Error bounds on the occupation of π₆ in hydantoin

Hydantoin, C₃H₄N₂O₂, has the SMILES O=C1CNC(=O)N1, whose order numbers its heavy atoms. Its heavy atoms are held planar, with these (x, y, z) in Å and their images under x → −x: O1 (0, 0.94, 2.23), C2 (0, 0.52, 1.10), C3 (0, −0.95, 0.65), N4 (0, −0.84, −0.80), C5 (0, 0.46, −1.24), O6 (0, 0.87, −2.38), N7 (0, 1.25, −0.07), H on C3 (−0.89, −1.46, 1.04). The other hydrogens lie on the outer bisectors, with N–H = 1.01 Å. π means odd in x. Ĥ is the Coulomb Hamiltonian of 10 π electrons (42 more are frozen) in 8 orbitals: π₁² π₂² π₃² π₄² π₅² of Hartree–Fock (RHF) in cc-pVDZ, and the 3 virtual π combinations closest to the STO-3G space. Its rounded integrals define a finite-basis problem, not the continuum one. Energies are in mEh, with totals counted from E(RHF) = −374.636 Eh. The Fock levels are π₁ −692 (27% on C3), π₂ −589, π₃ −562 (37% on O1), π₄ −436 (45% on N7), π₅ −416 (60% on N4), π₆ 222 (42% on C2), π₇ 316 (42% on C5) and π₈ 618 (47% each on C3 and H). Percentages are uncertified weights of orbitals on atoms (all H together) and, below, of vectors in excitations i → a of the RHF determinant (only the largest are listed).

ψ is the lowest of 1176 ¹A′ states (in Cs), and A is the occupation of π₆, the number of electrons in that orbital. Operators are projected on these states. Enclose ⟨A⟩ in ψ from the means E, a and standard deviations σ, Δ of Ĥ, A in trial states φ: Ritz vectors in the Hartree–Fock determinant's Krylov spaces. A sharp floor under the second level may be used. Bounds are rounded outwards. Widths are taken from the printed bounds; other table entries, intermediate steps and diagnostics use unrounded values.

As an exception, ratios quoted in the text come from the printed numbers. Bounds on sin θ are rounded up, and the worst-case cos θ down.

The one-electron matrix of A has the rounded eigenvalues 0 (×7), 1. Filling the unrounded ones from either end with 5 pairs gives A₋ = 0 ≤ A ≤ A₊ = 2. The determinant is an eigenstate of A, with Δ = 0, and its σ² = 240² is 8.5% π₃² → π₆², 7.4% π₁ π₂ → π₈² and 6.2% π₄² → π₇². The second ¹A′ level (43% π₅ → π₆), rounded down, is β = 331. A verified Cholesky factorization of Ĥ − β plus a rank-one term proves that only ψ lies below it (this step needs the whole matrix, and is not timed below).

Write ψ = φ cos θ + χ sin θ, with χ ⊥ φ. Any admixture of levels above β adds to the spread of φ's energy, so (Temple, Eckart) tan θ ≤ σ/(β − E), which for Krylov 2 is 80.44/(331 + 44.5): at worst, sin θ = 0.2095 and cos θ = 0.9778. If B ⪰ 0 has mean b in φ, Cauchy–Schwarz gives ⟨B⟩ ≥ ⟨ψ|B|φ⟩²/b ≥ (b cos θ − Δ sin θ)²/b for a positive bracket (Weinhold). Here a = 0.026 and Δ = 0.2014. For B = A the bracket is 0.026×0.9778 − 0.2014×0.2095 = −0.017, which adds nothing to A₋. For B = 2 − A the bracket is 1.974×0.9778 − 0.2014×0.2095 = 1.888, so ⟨A⟩ ≤ 2 − 1.888²/1.974 ≈ 0.20.

The same steps for each trial state, with the milliseconds taken to find it, give:
φ | dimension | ms | E | σ | a | Δ | sin θ ≤ | lower | upper
RHF | 1 | <0.1 | 0.0 | 240 | 0.000 | 0 | 0.588 | A₋ | 0.70
Krylov 2 | 2 | 2 | −44.5 | 80.4 | 0.026 | 0.201 | 0.210 | A₋ | 0.20
Krylov 4 | 4 | 3 | −49.2 | 24.3 | 0.045 | 0.266 | 0.0638 | 0.017 | 0.087
Krylov 6 | 6 | 5 | −49.7 | 6.68 | 0.047 | 0.271 | 0.0176 | 0.037 | 0.057
Krylov 8 | 8 | 6 | −49.7 | 1.83 | 0.0466 | 0.270 | 0.00482 | 0.0440 | 0.0493
Krylov 12 | 12 | 9 | −49.7 | 0.239 | 0.04675 | 0.270 | 0.000629 | 0.04641 | 0.04710
Krylov 16 | 16 | 12 | −49.7 | 0.0275 | 0.046743 | 0.270 | 7.22×10⁻⁵ | 0.046704 | 0.046783

The width at Krylov 16 is 0.17% of 0.0467, the distance from RHF's 0 to the uncertified true 0.0467.

Diagonalization (uncertified) gives E₀ = −49.71 and ⟨A⟩ = 0.0467438, and locates the slack. For some of the trial states, the table compares the bound on sin θ that an exact E₀ would allow with the true value, and then shows what the error χ is made of and how much it changes ⟨A⟩:
φ | E − E₀ | Eckart's √((E − E₀)/(β − E₀)) | true sin θ | χ | unsigned cosine of χ and (A − a)φ | linear term, sin 2θ ⟨χ, Aφ⟩ | ⟨A⟩ − a
Krylov 2 | 5.2 | 0.12 | 0.081 | 49% singles | 0.45 | 0.015 | 0.021
Krylov 4 | 0.48 | 0.036 | 0.027 | 86% singles | 0.086 | 0.0012 | 0.0017
Krylov 6 | 0.027 | 0.0084 | 0.0055 | 68% singles | 0.043 | −0.00013 | −0.00010
Krylov 8 | 0.0028 | 0.0028 | 0.0022 | 78% singles | 0.088 | 0.00011 | 0.00011
Krylov 12 | 4.6×10⁻⁵ | 0.00035 | 0.00027 | 79% singles | 0.049 | −7.0×10⁻⁶ | −6.9×10⁻⁶

At Krylov 4, the bound on sin θ is 2.4 times the truth: it allows for an error only 381 above E₀, while the root-mean-square excitation is 917. For Krylov 4, (A − a)φ is 94% doubles and χ mainly singles, and taking the two as parallel overstates the linear term 12-fold.

With Krylov 16's sin θ ≤ 7.22×10⁻⁵, other observables are bounded too:
observable | range | RHF | a | Δ | lower | upper
dipole moment μ_y, Σqy over all charges q, about the centre of nuclear charge (in D) | [−33.5, 27.1] | −2.808 | −2.5527 | 4.16 | −2.5534 | −2.5521
number of promoted electrons, the total occupation of the orbitals that RHF leaves empty | [0, 6] | 0 | 0.09175 | 0.420 | 0.09169 | 0.09182

Varying C5–O6 (moving its two sides rigidly), with new orbitals, Krylov 16 gives:
C5–O6 | β − E | σ | sin θ ≤ | range | a | Δ | lower | upper
1.10 Å | 395 | 0.0262 | 6.64×10⁻⁵ | [0, 2] | 0.045156 | 0.275 | 0.045119 | 0.045193
1.21 Å | 381 | 0.0275 | 7.22×10⁻⁵ | [0, 2] | 0.046743 | 0.270 | 0.046704 | 0.046783
1.30 Å | 368 | 0.0294 | 8.01×10⁻⁵ | [0, 2] | 0.047271 | 0.267 | 0.047228 | 0.047314
1.50 Å | 306 | 0.0472 | 0.000155 | [0, 2] | 0.04050 | 0.246 | 0.04042 | 0.04058

So ⟨A⟩ is higher at 1.30 Å than at any other value shown.